Li₄He¹³⁺ as a trigonal bipyramid: a lower bound from the local energy of a combination of Slater functions

An electron moves around these fixed nuclei, with positions (x, y, z) in bohr:
  1: charge 2 at (0.67, 0, 0)
  2: charge 3 at (−0.2, 0.5, 0)
  3: charge 3 at (−0.2, −0.5, 0)
  4: charge 3 at (0.09, 0, 0.82)
  5: charge 3 at (0.09, 0, −0.82)
E is the ground-state energy. In atomic units, without the constant repulsion between the nuclei, H = −∇²/2 + V, where V is the sum over the nuclei of −(charge)/(distance from the nucleus). Write Δ for ∇².
A variational calculation with many Gaussians gives E ≈ −17.32 (computed). The task is to prove a lower bound without a basis set.

Terms that are alike share a coefficient, and are written as sums:
  Σ is over all the nuclei
  Σ_A is over nucleus 1
  Σ_B is over nuclei 2 and 3
  Σ_K is over the pairs (1, 2) and (1, 3), 1.0 apart
  Σ_L is over the pairs (1, 4) and (1, 5), 1.0 apart
  Σ_M is over the pair (2, 3), 1.0 apart
  Σ_N is over the pairs (2, 4), (2, 5), (3, 4) and (3, 5), 1.0 apart
  Σ_T is over the triple (1, 2, 3)
  Σ_U is over the triples (1, 2, 4), (1, 2, 5), (1, 3, 4) and (1, 3, 5)
Inside a sum, a, b and d are the electron's distances from the first, second and third nucleus. So |∇a| = 1 and Δa = 2/a, and c = ∇a·∇b is the cosine of the angle between the directions to the two nuclei. Also r² = x² + y² + z².

For a positive function P, which may have cusps but no kink across a surface, the local energy of φ = P is
  W = Hφ/φ = V − ΔP/(2P).
For any state ψ, integration by parts gives ⟨ψ|H − W|ψ⟩ = ∫|∇ψ − ψ∇φ/φ|²/2 ≥ 0, so E ≥ inf W (Barta's inequality). If P is a linear combination of fixed functions, W ≥ a given bound is one linear constraint on the coefficients for each point, so the best bound comes from linear programs, and needs no integrals. Only a few constraints are active. Adding a multiple of f to P changes W at the rate ((V − W)f − Δf/2)/P. The sum of these rates, weighted by the active constraints' Lagrange multipliers, is the rate at which the best bound starts to change, so it gives the coefficient's sign. The exception is an f that outgrows P far away, as a negative coefficient would then make P negative. Limits are for ε → 0⁺. Where W diverges, the constraint is that its leading coefficient is not negative, and the rates are those of that coefficient. The rates use the printed coefficients. Multipliers and optimized values are only computed. The multipliers add up to 1, apart from those where W diverges, and negligible ones are left out. “Proved” means that P > 0 and W ≥ the bound were verified for all configurations by interval arithmetic on boxes, with 1/r as a coordinate far away, and with each pole bounded through its coefficient. Proved bounds are rounded down, and the gaps and their percentages come from the bounds and E as printed.

Far away, W tends to −k²/2 if P falls off as exp(−kr), so the bound can only approach E if k ≤ √(−2E) ≈ 5.89. Start with equal orbitals on all the nuclei, P = Σ(exp(−5.3a)). At a nucleus, W has a pole with coefficient 5.3/P minus the charge. For one nucleus of each kind:
  nucleus 1: P ≈ 1.020, coefficient 3.196
  nucleus 2: P ≈ 1.020, coefficient 2.196
  nucleus 4: P ≈ 1.015, coefficient 2.222
No pole is negative, and E ≥ −26.6 is proved, which leaves a gap of 9.3 to the computed E. W is lowest at (0.05, 0, 0.05), 0.56 from nuclei 2 and 3, which is constraint (1).

Each new term comes from a scan of simple ones, with exponents and constants sized from the variational calculation. Every candidate in turn is added, with all the coefficients roughly optimized, and is set aside if that fails or makes them very large. One of the rest is picked by how close its bound comes to the computed E, with a penalty for a long formula. The other candidates shown are sampled afterwards, favouring those that gain, but leaving out any that beat it or nearly tie. Pairs of the candidates shown are tried too, though some may be skipped. A pair is kept only if it looks clearly better than those tried that include the term picked and have no tiny coefficient. The search also tries dropping a term that it added earlier. These tries are reported only when they are adopted.

Round 1. About 140 candidates are tried for a term βf, including these:
  f = x² exp(−10√(0.2 + r²)), Δf = (2 + 100r²x²/(0.2 + r²) + 10r²x²/((0.2 + r²)√(0.2 + r²)) − 70x²/√(0.2 + r²)) exp(−10√(0.2 + r²)).
  f = Σ_N((a + b) exp(−2.65a − 2.65b)), Δf = Σ_N((2/a − 5.3(a + b)/a + 2/b − 5.3(a + b)/b − 10.6(1 + c) + 14.045(1 + c)(a + b)) exp(−2.65a − 2.65b)). It outgrows P far away, so β ≥ 0.
  f = exp(−5.3√(0.5 + r²)), Δf = (28.09r²/(0.5 + r²) + 5.3r²/((0.5 + r²)√(0.5 + r²)) − 15.9/√(0.5 + r²)) exp(−5.3√(0.5 + r²)).
  f = Σ_K(b² exp(−5.3a)), Δf = Σ_K((6 − 10.6b²/a + 28.09b² − 21.2bc) exp(−5.3a)). It outgrows P far away, so β ≥ 0.
  f = Σ_K(exp(−5.3a − 2.65b)), Δf = Σ_K((−10.6/a − 5.3/b + 7.0225(5 + 4c)) exp(−5.3a − 2.65b)).
  f = exp(−5.3√(0.2 + r²)), Δf = (28.09r²/(0.2 + r²) + 5.3r²/((0.2 + r²)√(0.2 + r²)) − 15.9/√(0.2 + r²)) exp(−5.3√(0.2 + r²)).
With all the coefficients optimized again:
  f | rate at (1) | best β | bound
  x² exp(−10√(0.2 + r²)) | −0.052 | −5.2 | −26.3
  Σ_N((a + b) exp(−2.65a − 2.65b)) | 6.8 | 6.6 | −20.9
  exp(−5.3√(0.5 + r²)) | 2.3 | 31 | −20.4
  Σ_K(b² exp(−5.3a)) | −2.5 | no gain (meaning under about 1% of what is left to gain)
  Σ_K(exp(−5.3a − 2.65b)) | 0.72 | 3.1 | −26.1
  exp(−5.3√(0.2 + r²)) | 12 | 13 | −21.5
Keep exp(−5.3√(0.5 + r²)), so that P = Σ(exp(−5.3a)) + β exp(−5.3√(0.5 + r²)).
With β = 30, E ≥ −20.4 is proved, which leaves a gap of 3.1.
At the optimum, the active constraint is:
  (1) (0.21, 0, 0.55), 0.30 from nucleus 4: multiplier 1

Round 2. About 140 candidates are tried for a term γf, including these:
  f = z² exp(−5.3√(0.5 + r²))/(0.5 + r²), Δf = (2/(0.5 + r²) − 37.1z²/((0.5 + r²)√(0.5 + r²)) − 14z²/(0.5 + r²)² + 28.09r²z²/(0.5 + r²)² + 26.5r²z²/((0.5 + r²)²√(0.5 + r²)) + 8r²z²/(0.5 + r²)³) exp(−5.3√(0.5 + r²)).
  f = Σ_N((a + b) exp(−2.65a − 2.65b)). It outgrows P far away, so γ ≥ 0.
  f = Σ_K(ab exp(−5a − 5b)), Δf = Σ_K((2a/b + 2b/a − 10a(2 + c) − 10b(2 + c) + 2c + 50ab(1 + c)) exp(−5a − 5b)).
  f = Σ_M((a + b)² exp(−2.65a − 2.65b)), Δf = Σ_M((4(a + b)/a − 5.3(a + b)²/a + 4(a + b)/b − 5.3(a + b)²/b + 4(1 + c) − 21.2(1 + c)(a + b) + 14.045(1 + c)(a + b)²) exp(−2.65a − 2.65b)). It outgrows P far away, so γ ≥ 0.
  f = Σ_M((a − b)² exp(−2.65a − 2.65b)), Δf = Σ_M((4(a − b)/a − 5.3(a − b)²/a − 4(a − b)/b − 5.3(a − b)²/b + 4(1 − c) + 14.045(1 + c)(a − b)²) exp(−2.65a − 2.65b)).
  f = Σ_M((a² − b²) exp(−10a) + (b² − a²) exp(−10b)), Δf = Σ_M((−60a + 20b²/a + 100a² − 100b² + 40bc) exp(−10a) + (20a²/b − 60b − 100a² + 40ac + 100b²) exp(−10b)).
  f = Σ_N(exp(−4.24a − 1.06b)), Δf = Σ_N((−8.48/a − 2.12/b + 1.1236(17 + 8c)) exp(−4.24a − 1.06b)).
With all the coefficients optimized again:
  f | rate at (1) | best γ | bound
  z² exp(−5.3√(0.5 + r²))/(0.5 + r²) | 0.055 | 18 | −19.7
  Σ_N((a + b) exp(−2.65a − 2.65b)) | 0.97 | 2.1 | −19.4
  Σ_K(ab exp(−5a − 5b)) | −0.0070 | −48 | −20.1
  Σ_M((a + b)² exp(−2.65a − 2.65b)) | −0.018 | no gain
  Σ_M((a − b)² exp(−2.65a − 2.65b)) | −0.032 | −1.8 | −20.3
  Σ_M((a² − b²) exp(−10a) + (b² − a²) exp(−10b)) | 0.010 | no gain
  Σ_N(exp(−4.24a − 1.06b)) | −0.31 | −0.24 | −20.3
Keep Σ_N((a + b) exp(−2.65a − 2.65b)), so that P = Σ(exp(−5.3a)) + β exp(−5.3√(0.5 + r²)) + γ Σ_N((a + b) exp(−2.65a − 2.65b)).
With γ = 2 and β = 18, E ≥ −19.4 is proved, which leaves a gap of 2.1.
At the optimum, the active constraints are:
  (1) (0.48, 0, 0.38), 0.42 from nucleus 1: multiplier 0.55
  (2) (−0.12, 0.33, 0), 0.19 from nucleus 2: multiplier 0.45

Round 3. About 140 candidates are tried for a term δf, including these:
  f = Σ_A(a² exp(−15a)), Δf = Σ_A((6 − 90a + 225a²) exp(−15a)).
  f = Σ_M(exp(−2.65a − 2.65b)), Δf = Σ_M((−5.3/a − 5.3/b + 14.045(1 + c)) exp(−2.65a − 2.65b)).
  f = Σ_K(ab exp(−2.65a − 2.65b)), Δf = Σ_K((2a/b + 2b/a − 5.3a(2 + c) − 5.3b(2 + c) + 2c + 14.045ab(1 + c)) exp(−2.65a − 2.65b)). It outgrows P far away, so δ ≥ 0.
  f = Σ_M((a − b)² exp(−2.65a − 2.65b)).
  f = Σ_T((a + b + d) exp(−1.8a − 1.8b − 1.8d)).
  f = Σ_A(a² exp(−5.3a)), Δf = Σ_A((6 − 31.8a + 28.09a²) exp(−5.3a)). It outgrows P far away, so δ ≥ 0.
  f = Σ_M(exp(−2.65a − 2.65b)/(a + b)), Δf = Σ_M((−5.3/(a(a + b)) − 5.3/(b(a + b)) + 14.045(1 + c)/(a + b) − 2/(a(a + b)²) − 2/(b(a + b)²) + 10.6(1 + c)/(a + b)² + 4(1 + c)/(a + b)³) exp(−2.65a − 2.65b)).
With all the coefficients optimized again:
  f | rates at (1), (2) | weighted sum | best δ | bound
  Σ_A(a² exp(−15a)) | −0.016, −0.00014 | −0.0089 | −21 | −19.24
  Σ_M(exp(−2.65a − 2.65b)) | −0.061, 0.48 | 0.18 | 2.5 | −19.23
  Σ_K(ab exp(−2.65a − 2.65b)) | 0.26, −0.20 | 0.053 | no gain
  Σ_M((a − b)² exp(−2.65a − 2.65b)) | −0.020, 0.31 | 0.13 | 6.1 | −18.98
  Σ_T((a + b + d) exp(−1.8a − 1.8b − 1.8d)) | 0.31, 0.021 | 0.18 | 9.6 | −18.81
  Σ_A(a² exp(−5.3a)) | 0.33, −0.069 | 0.15 | 1.1 | −19.27
  Σ_M(exp(−2.65a − 2.65b)/(a + b)) | −0.068, 0.82 | 0.33 | 1.5 | −19.22
Keep Σ_T((a + b + d) exp(−1.8a − 1.8b − 1.8d)), so that P = Σ(exp(−5.3a)) + β exp(−5.3√(0.5 + r²)) + γ Σ_N((a + b) exp(−2.65a − 2.65b)) + δ Σ_T((a + b + d) exp(−1.8a − 1.8b − 1.8d)).
With δ = 10, γ = 3.6 and β = −8, E ≥ −18.82 is proved, which leaves a gap of 1.5.
At the optimum, the active constraints are:
  (1) (−0.15, 0.3, 0), 0.21 from nucleus 2: multiplier 0.57
  (2) (0.12, 0, 0.55), 0.27 from nucleus 4: multiplier 0.33
  (3) (−0.06, 0, 0), 0.52 from nuclei 2 and 3: multiplier 0.1

Round 4. So far k = 5.3. Try other values in P = Σ(exp(−ka)) + β exp(−k√(0.5 + r²)) + γ Σ_N((a + b) exp(−0.5ka − 0.5kb)) + δ Σ_T((a + b + d) exp(−ka/3 − kb/3 − kd/3)), with k/3 rounded up to two digits, optimizing the coefficients for each:
  k = 4.2: −19.72
  k = 4.7: −19.47
  k = 5.1: −19.10
  k = 5.3: −18.81
  k = 5.5: −18.52
  k = 5.8: −18.69
Keep k = 5.5, so that P = Σ(exp(−5.5a)) + β exp(−5.5√(0.5 + r²)) + γ Σ_N((a + b) exp(−2.75a − 2.75b)) + δ Σ_T((a + b + d) exp(−1.9a − 1.9b − 1.9d)).
With δ = 13, γ = 5 and β = −10, E ≥ −18.54 is proved, which leaves a gap of 1.2.
At the optimum, the active constraints are:
  (1) (−0.19, 0.31, 0), 0.19 from nucleus 2: multiplier 0.5
  (2) (0.17, 0, 0.56), 0.27 from nucleus 4: multiplier 0.35
  (3) (−0.09, 0, 0), 0.51 from nuclei 2 and 3: multiplier 0.15

Round 5. About 140 candidates are tried for a term ηf, including these:
  f = Σ_N(b exp(−5.5a)), Δf = Σ_N((2/b − 11b/a + 30.25b − 11c) exp(−5.5a)).
  f = Σ_M(exp(−1.1a − 4.4b) + exp(−4.4a − 1.1b)), Δf = Σ_M((−2.2/a − 8.8/b + 1.21(17 + 8c)) exp(−1.1a − 4.4b) + (−8.8/a − 2.2/b + 1.21(17 + 8c)) exp(−4.4a − 1.1b)).
  f = Σ_U(abd exp(−1.9a − 1.9b − 1.9d)).
  f = Σ_A(exp(−10a)), Δf = Σ_A((100 − 20/a) exp(−10a)).
With all the coefficients optimized again:
  f | rates at (1), (2), (3) | weighted sum | best η | bound
  Σ_N(b exp(−5.5a)) | 0.12, −0.46, −1.3 | −0.30 | −0.12 | −18.49
  Σ_M(exp(−1.1a − 4.4b) + exp(−4.4a − 1.1b)) | 1.0, −0.18, 0.16 | 0.46 | 1.1 | −18.23
  Σ_U(abd exp(−1.9a − 1.9b − 1.9d)) | −0.12, −0.057, 0.025 | −0.076 | −0.25 | −18.50
  Σ_A(exp(−10a)) | −0.0033, −0.021, −0.014 | −0.011 | no gain
Keep Σ_M(exp(−1.1a − 4.4b) + exp(−4.4a − 1.1b)), so that P = Σ(exp(−5.5a)) + β exp(−5.5√(0.5 + r²)) + γ Σ_N((a + b) exp(−2.75a − 2.75b)) + δ Σ_T((a + b + d) exp(−1.9a − 1.9b − 1.9d)) + η Σ_M(exp(−1.1a − 4.4b) + exp(−4.4a − 1.1b)).
With η = 1, δ = 12, γ = 7.5 and β = −6, E ≥ −18.27 is proved, which leaves a gap of 0.95.
At the optimum, the active constraints are:
  (1) (0.13, 0, 0.62), 0.20 from nucleus 4: multiplier 0.38
  (2) (0.54, 0, 0.39), 0.41 from nucleus 1: multiplier 0.34
  (3) (0.01, 0, 0), 0.54 from nuclei 2 and 3: multiplier 0.15
  (4) (−0.11, 0.38, 0.06), 0.16 from nucleus 2: multiplier 0.13

Round 6. About 140 candidates are tried for a term ζf, including these:
  f = Σ_L(exp(−2.75a − 5.5b)), Δf = Σ_L((−5.5/a − 11/b + 7.5625(5 + 4c)) exp(−2.75a − 5.5b)).
  f = Σ_M((a − b) exp(−5.5a) + (b − a) exp(−5.5b)), Δf = Σ_M((2/a − 2/b − 22 + 11b/a + 30.25a − 30.25b + 11c) exp(−5.5a) + (−2/a + 2/b − 22 + 11a/b − 30.25a + 30.25b + 11c) exp(−5.5b)).
  f = Σ_N(exp(−1.1a − 4.4b)), Δf = Σ_N((−2.2/a − 8.8/b + 1.21(17 + 8c)) exp(−1.1a − 4.4b)).
  f = Σ_U(exp(−1.9a − 1.9b − 1.9d)).
With all the coefficients optimized again:
  f | rates at (1), (2), (3), (4) | weighted sum | best ζ | bound
  Σ_L(exp(−2.75a − 5.5b)) | 0.38, 0.12, −0.024, −0.015 | 0.18 | 3.0 | −18.03
  Σ_M((a − b) exp(−5.5a) + (b − a) exp(−5.5b)) | 0.043, 0.034, 0.51, −0.12 | 0.089 | no gain
  Σ_N(exp(−1.1a − 4.4b)) | 1.6, −0.21, −0.19, −0.23 | 0.48 | 0.28 | −18.16
  Σ_U(exp(−1.9a − 1.9b − 1.9d)) | 0.13, 0.28, 0.058, −0.058 | 0.15 | 2.0 | −18.05
Keep Σ_L(exp(−2.75a − 5.5b)), so that P = Σ(exp(−5.5a)) + β exp(−5.5√(0.5 + r²)) + γ Σ_N((a + b) exp(−2.75a − 2.75b)) + δ Σ_T((a + b + d) exp(−1.9a − 1.9b − 1.9d)) + η Σ_M(exp(−1.1a − 4.4b) + exp(−4.4a − 1.1b)) + ζ Σ_L(exp(−2.75a − 5.5b)).
With ζ = 3, η = 1.4, δ = 14, γ = 6.6 and β = −6.8, E ≥ −18.05 is proved, which leaves a gap of 0.73.

So far, P = Σ(exp(−5.5a)) − 6.8 exp(−5.5√(0.5 + r²)) + 6.6 Σ_N((a + b) exp(−2.75a − 2.75b)) + 14 Σ_T((a + b + d) exp(−1.9a − 1.9b − 1.9d)) + 1.4 Σ_M(exp(−1.1a − 4.4b) + exp(−4.4a − 1.1b)) + 3 Σ_L(exp(−2.75a − 5.5b))
gives E ≥ −18.05. The gap is 4.2% of the binding energy, −E.

The search went further. Those steps are left out, as each gained little or was not proved, but they did lead to a better bound. The best one proved is E ≥ −17.92, which leaves a gap of 0.60, and comes from
  P = Σ(exp(−5.5a)) + 7 Σ_N((a + b) exp(−2.75a − 2.75b)) + 11.7 Σ_T((a + b + d) exp(−1.9a − 1.9b − 1.9d)) + 1.8 Σ_M(exp(−1.1a − 4.4b) + exp(−4.4a − 1.1b)) + 4 Σ_L(exp(−2.75a − 5.5b)) − 0.6 Σ_A(exp(−5.5a)/(1 + a)) + 0.9 Σ_B(a exp(−10a)).